Blume–Capel model on the trellis lattice, with J₁, J₂, J₂′, h and D

The infinite trellis lattice has sites (0,0), (0,1), repeated with periods (2,0) and (1,2), with metric R² = x² + 3y². Each site has a spin S = 0 or ±1, and H = Σ J SᵢSⱼ + Σ D Sᵢ² − Σ h Sᵢ, counting each pair once, with couplings labelled by symmetry class.

class | R² | example | pairs per site
1 | 3 | (0,0) to (0,1) | 1/2
2 | 4 | (1,−1) to (0,0) | 1
2′ | 4 | (0,0) to (2,0) | 1

Bound the ground-state energy per site, E₀, for (J₁, J₂, J₂′, h, D) = (−3, 2, 1, 5, 2), (8, 7, 4, 28, 5), (6, 5, 2, 12, 4) and (−20, 12, 21, 30, 17).

With spatial averages M = ⟨S⟩, Q = ⟨S²⟩ and C = ⟨SᵢSⱼ⟩, the energy per site is E = (1/2)J₁C₁ + J₂C₂ + J₂′C₂′ − hM + DQ. An inequality that holds in every state of a small cluster can be averaged over all the cluster's symmetry images. That makes it a linear constraint on these moments in any configuration, periodic or not. Below, a, b, c, … are the values on a cluster's sites, in order, and brackets give the classes of their pairs. Each step adds a constraint that the last optimum violates, and minimizes E again. The steps were picked from a wider search, with the final certificate known.

For (−3, 2, 1, 5, 2), E = −5M + 2Q − (3/2)C₁ + 2C₂ + C₂′. Term by term, E ≥ −19/2 at the moments (M, Q, C₁, C₂, C₂′) = (1, 0, 1, −1, −1).
On the site a (0,0), the integer N = a has ⟨N⟩ = M and ⟨N²⟩ = Q, so N(N−1) ≥ 0 gives L₁ = −M + Q ≥ 0. It was −1 at the last optimum; now linear programming gives E ≥ −15/2 at (1, 1, 1, −1, −1).
On (1,−1), (0,0) [in class 2], (a+b)(a+b−1) ≥ 0 gives L₂ = −M + Q + C₂ ≥ 0. It was −1; now E ≥ −11/2 at (1, 1, 1, 0, −1).
On (0,0), (2,0) [in class 2′], (a+b−1)(a+b−2) ≥ 0 gives L₃ = 1 − 3M + Q + C₂′ ≥ 0. It was −2; now E ≥ −7/2 at (1, 1, 1, 0, 1).
On the sites of L₂, −a − b + ab ≥ −1 in all 3² states, so L₄ = 1 − 2M + C₂ ≥ 0. It was −1; now E ≥ −13/4 at (1/4, 3/4, 1, −1/2, −1).
On (0,0), (0,1) [in class 1], (a−b)(a−b−1) ≥ 0 gives L₅ = Q − C₁ ≥ 0. It was −1/4; now E ≥ −23/8 at (1/4, 3/4, 3/4, −1/2, −1).
On the sites of L₃, −a − b + ab ≥ −1 in all 3² states, so L₆ = 1 − 2M + C₂′ ≥ 0. It was −1/2; now E ≥ −5/2 at (0, 1, 1, −1, −1).
On the equilateral triangle a (1,−1), b (0,0), c (2,0) [ab, ac in class 2; bc in 2′], (a+b+c−1)(a+b+c−2) ≥ 0 gives L₇ = 2 − 9M + 3Q + 4C₂ + 2C₂′ ≥ 0. It was −1; now E ≥ −13/6 at (1/3, 1, 1, −1/3, −1/3).
The certificate is E + 13/6 = (2/3)L₄ + L₅ + (1/3)L₆ + (1/3)L₇ + (1/2)(1 − C₁), in which no term is negative. From above, a search of periodic cells suggests S = −1 where x ≡ 0 mod 3; otherwise S = +1 (6-site cell). Per cell SᵢSⱼ sums to 3 over 3, −2 over 6 and −2 over 6 pairs, which matches the optimum, so E₀ = −13/6.
Relative to the ordering energy (a uniformly random configuration’s energy minus this one’s), 4/3 + 13/6 = 7/2, the gap went 210%, 152%, 95%, 38%, 31%, 20%, 9.5%, 0, and dropping one constraint reopens it to 9.5% (L₄), 9.5% (L₅), 3.8% (L₆) or 9.5% (L₇). For general couplings the multipliers are (4h − 5J₂ − 8J₂′)/3 on L₄, h + D − 2J₂ − 2J₂′ on L₅, (2h − 4J₂ − J₂′)/3 on L₆, (2J₂ + 2J₂′ − h)/3 on L₇ and (4J₂ + 4J₂′ − J₁ − 2h − 2D)/2 on (1 − C₁). Varying h alone, the proof holds for 9/2 ≤ h ≤ 11/2.

For (8, 7, 4, 28, 5), E = −28M + 5Q + 4C₁ + 7C₂ + 4C₂′. With L₁ to L₇, E ≥ −16 at (1, 1, −1, 1, 1).
On the sites of L₅, −a − b + ab ≥ −1 in all 3² states, so L₈ = 1 − 2M + C₁ ≥ 0. It was −2; now E ≥ −31/3 at (2/3, 2/3, 1/3, 1/3, 1/3).
The certificate is E + 31/3 = (3/2)L₁ + (7/3)L₄ + (5/3)L₆ + (7/6)L₇ + 4L₈. Take S = 0 where 2x − y ≡ 0, 1 mod 6; otherwise S = +1 (6-site cell). Per cell SᵢSⱼ sums to 1 over 3, 2 over 6 and 2 over 6 pairs, which matches the optimum, so E₀ = −31/3.
Relative to the ordering energy, 10/3 + 31/3 = 41/3, the gap went 41%, 0, and dropping one constraint reopens it to 8.5% (L₄), 0.49% (L₆), 8.5% (L₇) or 41% (L₈). Dropping just L₁ costs nothing. As C₂ = 1/3 − L₁ − (1/3)L₄ − (2/3)L₆ + (1/3)L₇, any configuration within ε of E₀ has 1/3 − (2/3)ε ≤ C₂ ≤ 1/3 + (2/7)ε.

For (6, 5, 2, 12, 4), E = −12M + 4Q + 3C₁ + 5C₂ + 2C₂′. With L₁ to L₈, E ≥ −5 at (0, 0, −1, 0, −1).
On the sites of L₅, (a+b)(a+b−1) ≥ 0 gives L₉ = −M + Q + C₁ ≥ 0. It was −1, but (0, 1, −1, −1, −1/2) still reaches −5.
On the sites of L₇, (a+b+c)(a+b+c−1) ≥ 0 gives L₁₀ = −3M + 3Q + 4C₂ + 2C₂′ ≥ 0. It was −2; now E ≥ −11/3 at (1/3, 2/3, −1/3, −1/3, 1/6).
On the sites of L₇, −5a − 3b − 3c + 3a² + b² + c² + 4ab + 4ac + 2bc ≥ −2 in all 3³ states, so L₁₁ = 2 − 11M + 5Q + 8C₂ + 2C₂′ ≥ 0. It was −2/3; now E ≥ −7/2 at (1/3, 2/3, −1/3, −1/6, −1/6).
The certificate is E + 7/2 = (1/4)L₇ + (5/2)L₈ + (1/2)L₉ + (1/2)L₁₀ + (1/4)L₁₁. Take S = −1 where x + 3y ≡ 0 mod 6; S = 0 for 1, 5; otherwise S = +1 (12-site cell). Per cell SᵢSⱼ sums to −2 over 6, −2 over 12 and −2 over 12 pairs, which matches the optimum, so E₀ = −7/2.
Relative to the ordering energy, 8/3 + 7/2 = 37/6, the gap went 24%, 24%, 2.7%, 0, and dropping one constraint reopens it to 1.0% (L₇), 14% (L₈), 2.7% (L₉), 10% (L₁₀) or 2.7% (L₁₁). The simpler choice of S = −1 where 2x − y ≡ 0, 1 mod 6; otherwise S = +1 (6-site cell) has moments (1/3, 1, −1/3, −1/3, −1/3), so the certificate's nonzero term is L₉ = 1/3, and it lies (1/2)·(1/3) = 1/6 above the lower bound.

For (−20, 12, 21, 30, 17), E = −30M + 17Q − 10C₁ + 12C₂ + 21C₂′. With L₁ to L₁₁, E ≥ −17 at (0, 1, 1, −1/4, −1).
On the sites of L₇, (a+2b+2c)(a+2b+2c−1) ≥ 0 gives L₁₂ = −5M + 9Q + 8C₂ + 8C₂′ ≥ 0. It was −1; now E ≥ −16 at (1/9, 1, 1, −5/18, −7/9).
On a (−1,−1), b (1,−1), c (3,−1), d (−2,0), e (0,0), f (2,0), g (4,0), add these lines, whose means follow the arrows:
  −(a + c) − 2(b + d + g) − 8(e + f) → −24M
  4(e² + f²) → 8Q
  2(ad + ae + be + bf + cf + cg) → 12C₂
  8ef + 4(de + fg) + ab + bc → 18C₂′
Over 3⁷ states the least sum is −10, so L₁₃ = 5 − 12M + 4Q + 6C₂ + 9C₂′ ≥ 0. It was −1; now E ≥ −14 at (1/3, 1, 1, −1/3, −1/3).
The certificate is E + 14 = 9L₅ + 3L₆ + 2L₁₃ + (1 − C₁). Take S = −1 where 2x − y ≡ 0, 7 mod 8; otherwise S = +1 (4-site cell). Per cell SᵢSⱼ sums to 2 over 2, 0 over 4 and −4 over 4 pairs, and the moments are (0, 1, 1, 0, −1), so E₀ = −14.
Relative to the ordering energy, 34/3 + 14 = 76/3, the gap went 12%, 7.9%, 0, and dropping one constraint reopens it to 21% (L₅), 7.9% (L₆) or 7.9% (L₁₃). The simpler choice of S = +1 where y ≡ 1 mod 2; otherwise S = 0 (2-site cell) has moments (1/2, 1/2, 0, 0, 1/2), so the certificate's nonzero terms are L₅ = 1/2, L₆ = 1/2, L₁₃ = 11/2 and 1 − C₁ = 1, and it lies 9·(1/2) + 3·(1/2) + 2·(11/2) + 1 = 18 above the lower bound.

The searches whose results were kept took 0.2 s.